Electrons at fillings 1/6, 3/10 and 3/7 of graphene's N = 2 Landau level, near a weaker dielectric

Spin-polarized electrons on the infinite plane are confined to graphene's N = 2 Landau level, with ν particles per flux quantum. Lengths are in magnetic lengths ℓ, and energies in e²/ℓ. A half-space with 0.25 times the host's permittivity begins at distance 1, which gives each unit charge an image 0.6. The pair potential is v(r) = 1/r + 0.6/√(r² + 4), with transform v̂(k) = 2π(1 + 0.6 exp(−2k))/k. The level's form factor is F = 1 − (3/4)x + (1/16)x², with x = k². We bound ε, the least interaction energy per particle less the uniform mean field, in this projected model.

Bounds are rounded outwards: lower ones and their terms down, and upper ones (the trial states' energies) up. Gaps and percentages come from the printed numbers.

The guiding centres Rⱼ have a structure factor s = ⟨|Σⱼ exp(ik·Rⱼ)|²⟩/N ≥ 0, averaged over angles and without the mean density's peak. Write x = k² and [f] = ∫s f exp(−x/2) dx. A particle has on average aₘ = 2ν − 2(−1)ᵐ + [Lₘ] ≥ 0 partners of relative angular momentum m, with Laguerre's Lₘ(x). The statistics make aₘ = 0 for even m. With U = (1 − (3/4)x + (1/16)x²)² v̂/(4π), ε = ε₀ + [U]/2, where ε₀ = −½∫U exp(−x/2) dx = −0.45146, rounded down. Since s ≥ 0, any W ≤ U has [W] ≤ [U]. A certificate is a W whose moment the constraints bound from below. Interval arithmetic proves each inequality for all x > 0.

Those are the pair constraints. For three-fermion operators O, ⟨O†O + OO†⟩ ≥ 0 gives matrix conditions on the same unknowns. T2 is for a pair with odd m and a hole with angular momentum j about it, up to some m + j. Its diagonal is aₘ/4 + [ψ] ≥ 1, where ψ = 2(i!/(i + l)!) xˡ Lᵢ⁽ˡ⁾(x)² exp(−x/2), i = min(m, j) and l = |m − j|. T1 is for three particles, up to some total angular momentum, and starts with 3a₁ + a₃ ≥ 16 − 16/(3ν).

ν = 1/6.
W = 0.143L₀ + 0.05L₁ + 0.078L₂ + 0.062L₃ + 0.032L₄ + 0.008L₅ = 0.373 − 0.56x + 0.536x²/2 − 0.27x³/6 + 0.072x⁴/24 − 0.008x⁵/120 ≤ U

x | 0.5 | 1 | 1.4 | 2 | 5.3 | 7 | 13.3
U | 0.3325 | 0.0528 | 0.0023 | 0.0229 | 0.3249 | 0.2673 | 0.5938
W | 0.1546 | 0.0389 | 0.0020 | 0.0109 | 0.3220 | 0.2325 | 0.5892

So [W] = 0.266 − 0.746ν + 0.05a₁ + 0.062a₃ + 0.008a₅, and ε ≥ −0.45146 + 0.07083 = −0.38063.

ν = 3/10.
W = 0.0715L₀ + 0.0461L₂ + 0.0411L₃ + 0.0212L₄ + 0.0031L₅ = 0.183 − 0.3158x + 0.3276x²/2 − 0.1569x³/6 + 0.0367x⁴/24 − 0.0031x⁵/120 ≤ U

x | 0.5 | 1 | 1.8 | 4 | 6.7 | 10 | 15.6
U | 0.3325 | 0.0528 | 0.0084 | 0.2527 | 0.2882 | 0.0099 | 2.575
W | 0.0629 | 0.0064 | 0.0083 | 0.2320 | 0.2878 | −0.0367 | 2.539

So [W] = 0.1892 − 0.366ν + 0.0411a₃ + 0.0031a₅, and ε ≥ −0.45146 + 0.03970 = −0.41176.

ν = 3/7.
W = 0.0649L₀ + 0.042L₂ + 0.036L₃ + 0.0179L₄ + 0.0019L₅ = 0.1627 − 0.2731x + 0.2764x²/2 − 0.1266x³/6 + 0.0274x⁴/24 − 0.0019x⁵/120 ≤ U

x | 0.5 | 1 | 1.7 | 4 | 8 | 19.2
U | 0.3325 | 0.0528 | 0.0036 | 0.2527 | 0.1771 | 10.61
W | 0.0581 | 0.0078 | 0.0035 | 0.2072 | 0.1769 | 10.36

So [W] = 0.1738 − 0.3254ν + 0.036a₃ + 0.0019a₅, and ε ≥ −0.45146 + 0.01717 = −0.43429.

Upper bounds come from Hartree–Fock states. Uniform occupation gives νε₀, and each density wave adds its direct energy less its exchange.

State | ν = 1/6 | ν = 3/10 | ν = 3/7
uniform occupation | −0.0752 | −0.1354 | −0.1934
stripes | −0.3020 (period 6) | −0.3489 (period 5.5) | −0.3773 (period 5.6)
triangular Wigner crystal | −0.3511 | −0.3582 | −0.3571
triangular crystal of 2-particle bubbles | −0.2877 | −0.3708 | −0.3847
triangular crystal of 3-particle bubbles | −0.1879 | −0.3300 | −0.3788
triangular crystal of 4-particle bubbles | – | −0.2762 | −0.3589

Optimized lower bounds follow, first from the pair constraints up to a given m, and last with one group of them left out.

Constraints | ν = 1/6 | ν = 3/10 | ν = 3/7 | Time
s ≥ 0 alone | −0.4515 | −0.4515 | −0.4515 | –
m ≤ 1 | −0.4515 | −0.4515 | −0.4515 | 0.05 s
m ≤ 3 | −0.4248 | −0.4376 | −0.4470 | 0.08 s
m ≤ 5 | −0.3799 | −0.4117 | −0.4342 | 0.07 s
m ≤ 7 | −0.3732 | −0.4117 | −0.4324 | 0.09 s
m ≤ 11 | −0.3721 | −0.4113 | −0.4322 | 0.1 s
m ≤ 15 | −0.3720 | −0.4110 | −0.4319 | 0.2 s
m ≤ 19 | −0.3717 | −0.4108 | −0.4317 | 0.3 s
pairs and T1 to 15 | −0.3717 | −0.4108 | −0.4276 | 0.3 s
pairs and T2 to 4 | −0.3717 | −0.4108 | −0.4314 | 0.2 s
pairs and T2 to 10 | −0.3716 | −0.4073 | −0.4210 | 0.5 s
pairs and T1 to 15 and T2 to 16 | −0.3711 | −0.4021 | −0.4175 | 1.8 s
m ≤ 19 without the statistics' zeros | −0.3719 | −0.4114 | −0.4341 | –
m ≤ 19 without aₘ ≥ 0 | −0.4491 | −0.4495 | −0.4498 | –

With gaps relative to the best trial state's gain over uniform occupation:
At ν = 1/6, −0.3711 ≤ ε ≤ −0.3511 (7.2%); T1 and T2 close 2.9% of the gap that pairs leave.
At ν = 3/10, −0.4021 ≤ ε ≤ −0.3708 (13%); T1 and T2 close 22% of the gap that pairs leave.
At ν = 3/7, −0.4175 ≤ ε ≤ −0.3847 (17%); T1 and T2 close 30% of the gap that pairs leave.

The first amplitudes at the relaxations' optima are uncertified, and 0 means under 0.0005.

m | 1 | 3 | 5 | 7
pseudopotential Vₘ | 0.565 | 0.486 | 0.365 | 0.305
ν = 1/6: aₘ with pair constraints | 0 | 0 | 0 | 0
with T1 and T2 | 0 | 0 | 0 | 0
in the best trial state | 0.002 | 0.05 | 0.29 | 0.81
ν = 3/10: aₘ with pair constraints | 0.55 | 0 | 0 | 5.56
with T1 and T2 | 0.62 | 0 | 1.37 | 1.45
in the best trial state | 1.02 | 0.20 | 0.74 | 1.33
ν = 3/7: aₘ with pair constraints | 1.41 | 0 | 1.62 | 4.87
with T1 and T2 | 1.37 | 0.29 | 2.56 | 1.58
in the best trial state | 1.21 | 1.09 | 1.88 | 2.22